Ground-space overlaps and the gap of a spin-1 chain with a polarized valence bond

On an infinite chain with the spin-1 states |+⟩, |0⟩, |−⟩, Ω has amplitudes ⋯A(s₁)A(s₂)⋯, where
A(+) = [[0,3], [0,0]]
A(0) = [[1,0], [0,2]]
A(−) = [[0,0], [−1,0]]
In H = Σhᵢ, each h projects 2 adjacent sites on the kernel of their density matrix in Ω. Bound the bulk gap Δ.

All bounds are rounded outwards (lower ones down, upper ones up). Percentages come from the printed bounds.

The entries of A(s₁)A(s₂) give the 2-site states that occur in Ω:
(1,1): −3|+−⟩ + |00⟩
(1,2): 6|+0⟩ + 3|0+⟩
(2,1): −2|0−⟩ − |−0⟩
(2,2): 4|00⟩ − 3|−+⟩
They span 4 of 9 dimensions. Products of length 2 span all 2×2 matrices and 3 sites have exactly 4 zero-energy states. So on any longer stretch those differ only by their end indices, and Ω is the infinite chain's only one.

Lower bounds. Let εₘ be the least nonzero level of m consecutive terms with open ends. Terms more than 1 apart commute, so their products are ≥ 0, and ‖h‖ ≤ 1. Squaring the block and adding its translates, as Knabe did, then gives Δ ≥ (mεₘ − 1)/(m − 1). Gosset and Mozgunov's weights j(m + 1 − j) on the terms give (28/27)(ε₆ − 3/28) at m = 6. A semidefinite program also finds a γ for which H² − γH splits into positive m-term pieces and positive distant products, so Δ ≥ γ.
m | largest matrix | εₘ ≥ | Knabe | Gosset–Mozgunov | unknowns in the program | γ | seconds
2 | 7 | 3/5 | 1/5 | 1/5 | 5 | 0.203 | 0.03
3 | 19 | 0.4976 | 0.2464 | 0.274 | 59 | 0.353 | 0.07
4 | 51 | 0.4538 | 0.271 | 0.302 | 525 | 0.3668 | 0.3
5 | 141 | 0.4296 | 0.287 | 0.313 | 4407 | 0.36808 | 18
6 | 393 | 0.4146 | 0.297 | 0.318 | – | not run | 0.3

The transfer map E(X) = ΣA(s)XA(s)ᵀ is [[1,9], [1,4]] on X₁₁,X₂₂ and 2 on X₁₂ (likewise transposed). From (x − 2)²(x² − 5x − 5) = 0 its top eigenvalue is λ = (5 + 3√5)/2, with left eigenvector L = diag(1, 4.854) and right R = diag(1, 0.5393). The next in modulus is 2, so the correlation length is 0.931.

Inner products of n-site ground states are entries of Eⁿ, here block by block:
E²: [[10,45], [5,25]]; 4
E³: [[55,270], [30,145]]; 8
E⁴: [[325,1575], [175,850]]; 16
E⁵: [[1900,9225], [1025,4975]]; 32
They fix δ = ‖G_XY G_YZ − G_XYZ‖, where G projects on the zero-energy states of adjacent stretches X, Y, Z. Following Fannes, Nachtergaele and Werner, cover the chain by blocks XY of m terms, s = |X| = |Z| sites apart. Each is at least εₘ(1 − G), and those projectors add up to an operator with gap at least 1 − 2δ. Averaging over the s placements gives Δ ≥ (s/m)εₘ(1 − 2δ):
2+1+2 sites: δ ≤ 0.364, Δ ≥ (2/2)·3/5·0.272 ≥ 0.163
2+2+2 sites: δ ≤ 0.117, Δ ≥ (2/3)·0.4976·0.766 ≥ 0.254
3+2+3 sites: δ ≤ 0.118, Δ ≥ (3/4)·0.4538·0.764 ≥ 0.260
3+3+3 sites: δ² = 1/625, δ ≤ 0.04, Δ ≥ (3/5)·0.4296·0.92 ≥ 0.237
4+3+4 sites: δ ≤ 0.0399, Δ ≥ (4/6)·0.4146·0.9202 ≥ 0.254
Nachtergaele's martingale method instead sorts an excitation by the leftmost site Z at which it leaves the ground space. If YZ has n sites and m terms, X is infinite and δ√n < 1, then Δ ≥ εₘ(1 − δ√n)²/m:
∞+2+1 sites: δ ≤ 0.125, δ√3 ≤ 0.217, Δ ≥ 3/5·0.783²/2 ≥ 0.183
∞+3+1 sites: δ ≤ 0.0427, δ√4 ≤ 0.086, Δ ≥ 0.4976·0.914²/3 ≥ 0.138
∞+4+1 sites: δ ≤ 0.0146, δ√5 ≤ 0.033, Δ ≥ 0.4538·0.967²/4 ≥ 0.106
∞+5+1 sites: δ ≤ 0.00499, δ√6 ≤ 0.013, Δ ≥ 0.4296·0.987²/5 ≥ 0.0837
∞+6+1 sites: δ ≤ 0.00171, δ√7 ≤ 0.005, Δ ≥ 0.4146·0.995²/6 ≥ 0.0684

One site has density matrix [[0.229,0,0], [0,0.542,0], [0,0,0.229]]. A single mode Σₓe^(ikx)(Oₓ − ⟨O⟩)Ω is orthogonal to Ω, so Δ is at most its energy f/S, where f and S are the Fourier sums over all x of ⟨O₀†HOₓ⟩ and of the connected Cₓ = ⟨O₀†Oₓ⟩. Cₓ and S come from unrounded values. Leaving out each O that repeats a bound:
O | ⟨O⟩ | C₀, C₁, C₂ | f | k | S | Δ ≤
Sᶻ | 0 | 0.458, −0.263, 0.0383 | 0.3647 − 0.3647 cos k | π | 1.073 | 0.680
|+⟩⟨+| | 0.229 | 0.177, −0.0525, 0.00766 | 0.1824 − 0.06264 cos k | π | 0.2996 | 0.818
|+⟩⟨0| | 0 | 0.542, 0.0783, 0.0267 | 0.5718 − 0.09603 cos k | 0 | 0.7795 | 0.611
|+⟩⟨−| | 0 | 0.229, 0, 0 | 0.396 − 0.0626 cos k | 0 | 0.229 | 1.46
|0⟩⟨+| | 0 | 0.229, 0.0783, 0.0267 | 0.234 + 0.0542 cos k | 0 | 0.467 | 0.618
|0⟩⟨0| | 0.542 | 0.248, 0.0525, −0.00766 | 0.365 + 0.114 cos k | π/3 | 0.306 | 1.38
Optimizing a plane wave of one tensor that replaces the A's on 1, 2, 3, 4, 5 sites (8, 24, 72, 216, 648 parameters, 2 s) gives Δ ≤ 0.3763, 0.36847, 0.36828, 0.36827, 0.36827 at k = 0.

So 0.36808 ≤ Δ ≤ 0.36827, a width of 0.052% of the upper bound. Overlapping blocks reach 71% of the upper bound, and the martingale method 50%.